CO₃²⁹⁺ as a tall trigonal pyramid: a lower bound from the local energy of a combination of Slater functions

An electron moves around these fixed nuclei, with positions (x, y, z) in bohr:
  1: charge 6 at (0, 0, 0.21)
  2: charge 8 at (0.111, 0, −0.03)
  3: charge 8 at (−0.055, 0.096, −0.03)
  4: charge 8 at (−0.055, −0.096, −0.03)
E is the ground-state energy. In atomic units, without the constant repulsion between the nuclei, H = −∇²/2 + V, where V is the sum over the nuclei of −(charge)/(distance from the nucleus). Write Δ for ∇².
A variational calculation with many Gaussians gives E ≈ −153.8 (computed). The task is to prove a lower bound without a basis set.

Terms that are alike share a coefficient, and are written as sums:
  Σ is over all the nuclei
  Σ_A is over nucleus 1
  Σ_B is over nuclei 2, 3 and 4
  Σ_K is over the pairs (2, 3), (2, 4) and (3, 4), 0.19 apart
  Σ_L is over the pairs (1, 2), (1, 3) and (1, 4), 0.26 apart
  Σ_T is over the triple (2, 3, 4)
Inside a sum, a, b and d are the electron's distances from the first, second and third nucleus. So |∇a| = 1 and Δa = 2/a, and c = ∇a·∇b is the cosine of the angle between the directions to the two nuclei. Also r² = x² + y² + z².

For a positive function P, which may have cusps but no kink across a surface, the local energy of φ = P is
  W = Hφ/φ = V − ΔP/(2P).
For any state ψ, integration by parts gives ⟨ψ|H − W|ψ⟩ = ∫|∇ψ − ψ∇φ/φ|²/2 ≥ 0, so E ≥ inf W (Barta's inequality). If P is a linear combination of fixed functions, W ≥ a given bound is one linear constraint on the coefficients for each point, so the best bound comes from linear programs, and needs no integrals. Only a few constraints are active. Adding a multiple of f to P changes W at the rate ((V − W)f − Δf/2)/P. The sum of these rates, weighted by the active constraints' Lagrange multipliers, is the rate at which the best bound starts to change, so it gives the coefficient's sign. The exception is an f that outgrows P far away, as a negative coefficient would then make P negative. Limits are for ε → 0⁺. Where W diverges, the constraint is that its leading coefficient is not negative, and the rates are those of that coefficient. The rates use the printed coefficients. Multipliers and optimized values are only computed. The multipliers add up to 1, apart from those where W diverges, and negligible ones are left out. “Proved” means that P > 0 and W ≥ the bound were verified for all configurations by interval arithmetic on boxes, with 1/r as a coordinate far away, and with each pole bounded through its coefficient. Proved bounds are rounded down, and the gaps and their percentages come from the bounds and E as printed.

Far away, W tends to −k²/2 if P falls off as exp(−kr), so the bound can only approach E if k ≤ √(−2E) ≈ 17.5. Start with equal orbitals on all the nuclei, P = Σ(exp(−16a)). At a nucleus, W has a pole with coefficient 16/P minus the charge. For one nucleus of each kind:
  nucleus 1: P ≈ 1.044, coefficient 9.326
  nucleus 2: P ≈ 1.108, coefficient 6.440
No pole is negative, and E ≥ −231 is proved, which leaves a gap of 77 to the computed E. W is lowest at (0, 0, 0), 0.11 from nuclei 2, 3 and 4, which is constraint (1).

Each new term comes from a scan of simple ones, with exponents and constants sized from the variational calculation. Every candidate in turn is added, with all the coefficients roughly optimized, and is set aside if that fails or makes them very large. One of the rest is picked by how close its bound comes to the computed E, with a penalty for a long formula. The other candidates shown are sampled afterwards, favouring those that gain, but leaving out any that beat it or nearly tie. Pairs of the candidates shown are tried too, though some may be skipped. A pair is kept only if it looks clearly better than those tried that include the term picked and have no tiny coefficient. The search also tries dropping a term that it added earlier. These tries are reported only when they are adopted.

Round 1. About 70 candidates are tried for a term βf, including these:
  f = Σ_B(exp(−16a)/(0.3 + a)), Δf = Σ_B((−32/(a(0.3 + a)) + 256/(0.3 + a) − 2/(a(0.3 + a)²) + 32/(0.3 + a)² + 2/(0.3 + a)³) exp(−16a)).
  f = exp(−30√(0.05 + r²)), Δf = (900r²/(0.05 + r²) + 30r²/((0.05 + r²)√(0.05 + r²)) − 90/√(0.05 + r²)) exp(−30√(0.05 + r²)).
  f = Σ_L((a − b) exp(−16a)), Δf = Σ_L((2/a − 2/b − 64 + 32b/a + 256a − 256b + 32c) exp(−16a)).
  f = Σ_B(a exp(−40a)), Δf = Σ_B((2/a − 160 + 1600a) exp(−40a)).
  f = Σ_K((a − b)² exp(−8a − 8b)), Δf = Σ_K((4(a − b)/a − 16(a − b)²/a − 4(a − b)/b − 16(a − b)²/b + 4(1 − c) + 128(1 + c)(a − b)²) exp(−8a − 8b)).
  f = Σ_K(exp(−16a − 8b) + exp(−8a − 16b)), Δf = Σ_K((−32/a − 16/b + 320 + 256c) exp(−16a − 8b) + (−16/a − 32/b + 320 + 256c) exp(−8a − 16b)).
With all the coefficients optimized again:
  f | rate at (1) | best β | bound
  Σ_B(exp(−16a)/(0.3 + a)) | −43 | −0.20 | −216
  exp(−30√(0.05 + r²)) | 0.46 | 200 | −189
  Σ_L((a − b) exp(−16a)) | 3.8 | 0.89 | −228
  Σ_B(a exp(−40a)) | −1.3 | −15 | −210
  Σ_K((a − b)² exp(−8a − 8b)) | −2.6 | −32 | −191
  Σ_K(exp(−16a − 8b) + exp(−8a − 16b)) | 69 | 0.59 | −223
Keep exp(−30√(0.05 + r²)), so that P = Σ(exp(−16a)) + β exp(−30√(0.05 + r²)).
With β = 200, E ≥ −189 is proved, which leaves a gap of 35.
At the optimum, the active constraint is:
  (1) (0.08, 0.13, 0.1), 0.19 from nuclei 1, 2 and 3: multiplier 1

Round 2. About 70 candidates are tried for a term γf, including these:
  f = r² exp(−16√(0.02 + r²)), Δf = (6 + 256r⁴/(0.02 + r²) + 16r⁴/((0.02 + r²)√(0.02 + r²)) − 112r²/√(0.02 + r²)) exp(−16√(0.02 + r²)). It outgrows P far away, so γ ≥ 0.
  f = Σ_B(exp(−30a)), Δf = Σ_B((900 − 60/a) exp(−30a)).
  f = Σ_L((a − b)² exp(−8a − 8b)), Δf = Σ_L((4(a − b)/a − 16(a − b)²/a − 4(a − b)/b − 16(a − b)²/b + 4(1 − c) + 128(1 + c)(a − b)²) exp(−8a − 8b)).
  f = exp(−30√(0.02 + r²)), Δf = (900r²/(0.02 + r²) + 30r²/((0.02 + r²)√(0.02 + r²)) − 90/√(0.02 + r²)) exp(−30√(0.02 + r²)).
  f = Σ_L((a − b) exp(−16a)).
  f = Σ_K(ab exp(−8a − 8b)), Δf = Σ_K((2a/b + 2b/a − 16a(2 + c) − 16b(2 + c) + 2c + 128ab(1 + c)) exp(−8a − 8b)). It outgrows P far away, so γ ≥ 0.
With all the coefficients optimized again:
  f | rate at (1) | best γ | bound
  r² exp(−16√(0.02 + r²)) | 0.41 | 100 | −169
  Σ_B(exp(−30a)) | −9.3 | −0.29 | −186
  Σ_L((a − b)² exp(−8a − 8b)) | −1.1 | −2.2 | −187
  exp(−30√(0.02 + r²)) | −0.42 | −6.7 | −187
  Σ_L((a − b) exp(−16a)) | 9.8 | 0.27 | −187
  Σ_K(ab exp(−8a − 8b)) | 1.7 | 19 | −172
Keep r² exp(−16√(0.02 + r²)), so that P = Σ(exp(−16a)) + β exp(−30√(0.05 + r²)) + γr² exp(−16√(0.02 + r²)).
With γ = 100 and β = 700, E ≥ −169.5 is proved, which leaves a gap of 16.
At the optimum, the active constraints are:
  (1) (0.065, 0.11, −0.076), 0.13 from nuclei 2 and 3: multiplier 0.67
  (2) (0.07, 0, −0.04), 0.042 from nucleus 2: multiplier 0.33

Round 3. So far k = 16. Try other values in P = Σ(exp(−ka)) + β exp(−30√(0.05 + r²)) + γr² exp(−k√(0.02 + r²)), optimizing the coefficients for each:
  k = 12: −181.1
  k = 14: −169.3
  k = 15: −169.4
  k = 16: −169.2
  k = 17: −168.9
Keep k = 17, so that P = Σ(exp(−17a)) + β exp(−30√(0.05 + r²)) + γr² exp(−17√(0.02 + r²)).
With γ = 156 and β = 700, E ≥ −169.2 is proved, which leaves a gap of 15.
At the optimum, the active constraints are:
  (1) (0.08, 0.1, −0.08), 0.12 from nucleus 2: multiplier 0.62
  (2) (0.068, 0, −0.038), 0.044 from nucleus 2: multiplier 0.38

Round 4. About 60 candidates are tried for a term δf, including these:
  f = Σ_K(exp(−8.5a − 8.5b)), Δf = Σ_K((−17/a − 17/b + 144.5(1 + c)) exp(−8.5a − 8.5b)).
  f = Σ_L((a² − b²) exp(−40a)), Δf = Σ_L((−240a + 80b²/a + 1600a² − 1600b² + 160bc) exp(−40a)).
  f = Σ_K(exp(−17b)/(0.1 + a) + exp(−17a)/(0.1 + b)), Δf = Σ_K((−34/(a(0.1 + b)) + 289/(0.1 + b) − 2/(b(0.1 + b)²) + 34c/(0.1 + b)² + 2/(0.1 + b)³) exp(−17a) + (−34/(b(0.1 + a)) + 289/(0.1 + a) − 2/(a(0.1 + a)²) + 34c/(0.1 + a)² + 2/(0.1 + a)³) exp(−17b)).
  f = Σ_L((a² − b²) exp(−30a)), Δf = Σ_L((−180a + 60b²/a + 900a² − 900b² + 120bc) exp(−30a)).
  f = z exp(−30√(0.02 + r²)), Δf = (900r²z/(0.02 + r²) + 30r²z/((0.02 + r²)√(0.02 + r²)) − 150z/√(0.02 + r²)) exp(−30√(0.02 + r²)).
With all the coefficients optimized again:
  f | rates at (1), (2) | weighted sum | best δ | bound
  Σ_K(exp(−8.5a − 8.5b)) | 7.8, 20 | 12 | 0.73 | −165.4
  Σ_L((a² − b²) exp(−40a)) | −0.00049, −0.0016 | −0.00091 | no gain (meaning under about 1% of what is left to gain)
  Σ_K(exp(−17b)/(0.1 + a) + exp(−17a)/(0.1 + b)) | −74, 420 | 110 | 0.12 | −166.3
  Σ_L((a² − b²) exp(−30a)) | −0.0047, −0.010 | −0.0067 | no gain
  z exp(−30√(0.02 + r²)) | −0.022, −0.047 | −0.032 | −57 | −167.9
Keep Σ_K(exp(−8.5a − 8.5b)), so that P = Σ(exp(−17a)) + β exp(−30√(0.05 + r²)) + γr² exp(−17√(0.02 + r²)) + δ Σ_K(exp(−8.5a − 8.5b)).
With δ = 0.7, γ = 247 and β = 800, E ≥ −165.7 is proved, which leaves a gap of 12.
At the optimum, the active constraints are:
  (1) (0.063, 0, 0.132), 0.10 from nucleus 1: multiplier 0.68
  (2) (0.074, 0, −0.007), 0.044 from nucleus 2: multiplier 0.32

Round 5. About 60 candidates are tried for a term ηf, including these:
  f = Σ_B(a² exp(−17a)), Δf = Σ_B((6 − 102a + 289a²) exp(−17a)).
  f = Σ_L(exp(−8.5a − 8.5b)), Δf = Σ_L((−17/a − 17/b + 144.5(1 + c)) exp(−8.5a − 8.5b)).
  f = Σ_L(exp(−15a − 15b)), Δf = Σ_L((−30/a − 30/b + 450 + 450c) exp(−15a − 15b)).
  f = Σ_T(exp(−5.7a − 5.7b − 5.7d)).
  f = Σ_K(exp(−17a − 8.5b) + exp(−8.5a − 17b)), Δf = Σ_K((−34/a − 17/b + 361.25 + 289c) exp(−17a − 8.5b) + (−17/a − 34/b + 361.25 + 289c) exp(−8.5a − 17b)).
With all the coefficients optimized again:
  f | rates at (1), (2) | weighted sum | best η | bound
  Σ_B(a² exp(−17a)) | 0.11, −0.55 | −0.10 | −66 | −161.9
  Σ_L(exp(−8.5a − 8.5b)) | 24, −1.5 | 16 | 1.2 | −162.1
  Σ_L(exp(−15a − 15b)) | 5.3, 1.4 | 4.1 | 2.5 | −163.0
  Σ_T(exp(−5.7a − 5.7b − 5.7d)) | −1.30, 2.81 | 0.015 | no gain
  Σ_K(exp(−17a − 8.5b) + exp(−8.5a − 17b)) | −6.5, 29 | 4.9 | 0.11 | −165.0
Some of their pairs, including the one that looked best, as ηf + ζg:
  f | g | best η, ζ | bound
  Σ_T(exp(−5.7a − 5.7b − 5.7d)) | Σ_K(exp(−17a − 8.5b) + exp(−8.5a − 17b)) | −1.0, 0.12 | −164.9
  Σ_L(exp(−8.5a − 8.5b)) | Σ_K(exp(−17a − 8.5b) + exp(−8.5a − 17b)) | 1.7, −1.2 | −158.9
  Σ_B(a² exp(−17a)) | Σ_L(exp(−8.5a − 8.5b)) | −61, 0.50 | −160.3
  Σ_B(a² exp(−17a)) | Σ_L(exp(−15a − 15b)) | −68, 0.88 | −160.5
Keep Σ_L(exp(−8.5a − 8.5b)) and Σ_K(exp(−17a − 8.5b) + exp(−8.5a − 17b)), so that P = Σ(exp(−17a)) + β exp(−30√(0.05 + r²)) + γr² exp(−17√(0.02 + r²)) + δ Σ_K(exp(−8.5a − 8.5b)) + η Σ_L(exp(−8.5a − 8.5b)) + ζ Σ_K(exp(−17a − 8.5b) + exp(−8.5a − 17b)).
With ζ = −1.2, η = 1.7, δ = 4, γ = 106 and β = 230, E ≥ −159 is proved, which leaves a gap of 5.2.
At the optimum, the active constraints are:
  (1) (0.184, 0, 0.039), 0.10 from nucleus 2: multiplier 0.66
  (2) (0.07, 0, −0.02), 0.042 from nucleus 2: multiplier 0.21
  (3) (0, 0, 0.01), 0.12 from nuclei 2, 3 and 4: multiplier 0.13

Round 6. About 60 candidates are tried for a term κf, including these:
  f = Σ_L(exp(−13.6a − 3.4b)), Δf = Σ_L((−27.2/a − 6.8/b + 11.56(17 + 8c)) exp(−13.6a − 3.4b)).
  f = Σ_L(a² exp(−17b)), Δf = Σ_L((6 − 34a²/b + 289a² − 68ac) exp(−17b)).
  f = Σ_L((b − a) exp(−17b)), Δf = Σ_L((−2/a + 2/b − 68 + 34a/b − 289a + 289b + 34c) exp(−17b)).
  f = Σ_K(ab exp(−8.5a − 8.5b)), Δf = Σ_K((2a/b + 2b/a − 17a(2 + c) − 17b(2 + c) + 2c + 144.5ab(1 + c)) exp(−8.5a − 8.5b)).
  f = Σ_K(exp(−3.4a − 13.6b) + exp(−13.6a − 3.4b)), Δf = Σ_K((−6.8/a − 27.2/b + 11.56(17 + 8c)) exp(−3.4a − 13.6b) + (−27.2/a − 6.8/b + 11.56(17 + 8c)) exp(−13.6a − 3.4b)).
With all the coefficients optimized again:
  f | rates at (1), (2), (3) | weighted sum | best κ | bound
  Σ_L(exp(−13.6a − 3.4b)) | −2.5, −4.7, −3.4 | −3.1 | −0.67 | −157.2
  Σ_L(a² exp(−17b)) | −0.39, −0.99, −1.4 | −0.65 | −0.78 | −158.4
  Σ_L((b − a) exp(−17b)) | 1.8, −1.2, 4.4 | 1.5 | 0.46 | −158.2
  Σ_K(ab exp(−8.5a − 8.5b)) | 0.15, −0.41, −0.0063 | 0.012 | 30 | −158.4
  Σ_K(exp(−3.4a − 13.6b) + exp(−13.6a − 3.4b)) | −2.9, 20, −4.8 | 1.7 | 9.4 | −157.1
Keep Σ_K(exp(−3.4a − 13.6b) + exp(−13.6a − 3.4b)), so that P = Σ(exp(−17a)) + β exp(−30√(0.05 + r²)) + γr² exp(−17√(0.02 + r²)) + δ Σ_K(exp(−8.5a − 8.5b)) + η Σ_L(exp(−8.5a − 8.5b)) + ζ Σ_K(exp(−17a − 8.5b) + exp(−8.5a − 17b)) + κ Σ_K(exp(−3.4a − 13.6b) + exp(−13.6a − 3.4b)).
With κ = 9, ζ = −9, η = 7.4, δ = 15, γ = 900 and β = 2060, E ≥ −157.2 is proved, which leaves a gap of 3.4.
At the optimum, the active constraints are:
  (1) (0.19, 0, 0.03), 0.099 from nucleus 2: multiplier 0.59
  (2) (0.06, 0, −0.02), 0.052 from nucleus 2: multiplier 0.22
  (3) (0, 0, −0.01), 0.11 from nuclei 2, 3 and 4: multiplier 0.12
  (4) (0.05, 0.09, 0.14), 0.12 from nucleus 1: multiplier 0.05
  (5) (0.02, 0.04, 0.27), 0.075 from nucleus 1: multiplier 0.02

Round 7. About 55 candidates are tried for a term νf, including these:
  f = Σ_B(a exp(−40a)).
  f = Σ_K(exp(−20a − 20b)), Δf = Σ_K((−40/a − 40/b + 800 + 800c) exp(−20a − 20b)).
  f = Σ_A(exp(−40a)), Δf = Σ_A((1600 − 80/a) exp(−40a)).
  f = Σ_L(exp(−17a)/(0.1 + b)), Δf = Σ_L((−34/(a(0.1 + b)) + 289/(0.1 + b) − 2/(b(0.1 + b)²) + 34c/(0.1 + b)² + 2/(0.1 + b)³) exp(−17a)).
  f = exp(−30√(0.02 + r²)).
With all the coefficients optimized again:
  f | rates at (1), (2), (3), (4), (5) | weighted sum | best ν | bound
  Σ_B(a exp(−40a)) | −0.039, 0.078, −0.059, −0.013, −0.00077 | −0.014 | −16 | −157.0
  Σ_K(exp(−20a − 20b)) | −0.12, 0.58, 0.11, −0.047, −0.0025 | 0.068 | 17 | −155.8
  Σ_A(exp(−40a)) | −0.0037, −0.0036, −0.0067, −0.73, −7.1 | −0.18 | no gain
  Σ_L(exp(−17a)/(0.1 + b)) | −2.2, −2.3, −2.5, 1.0, 57 | −0.91 | −0.088 | −157.0
  exp(−30√(0.02 + r²)) | −0.023, 0.043, 0.21, −0.029, −0.013 | 0.019 | 42 | −156.7
Keep Σ_K(exp(−20a − 20b)), so that P = Σ(exp(−17a)) + β exp(−30√(0.05 + r²)) + γr² exp(−17√(0.02 + r²)) + δ Σ_K(exp(−8.5a − 8.5b)) + η Σ_L(exp(−8.5a − 8.5b)) + ζ Σ_K(exp(−17a − 8.5b) + exp(−8.5a − 17b)) + κ Σ_K(exp(−3.4a − 13.6b) + exp(−13.6a − 3.4b)) + ν Σ_K(exp(−20a − 20b)).
With ν = 16, κ = 9, ζ = −10.9, η = 7.6, δ = 11.5, γ = 770 and β = 2200, E ≥ −155.9 is proved, which leaves a gap of 2.1.

In all, P = Σ(exp(−17a)) + 2200 exp(−30√(0.05 + r²)) + 770r² exp(−17√(0.02 + r²)) + 11.5 Σ_K(exp(−8.5a − 8.5b)) + 7.6 Σ_L(exp(−8.5a − 8.5b)) − 10.9 Σ_K(exp(−17a − 8.5b) + exp(−8.5a − 17b)) + 9 Σ_K(exp(−3.4a − 13.6b) + exp(−13.6a − 3.4b)) + 16 Σ_K(exp(−20a − 20b))
gives E ≥ −155.9. The gap is 1.4% of the binding energy, −E.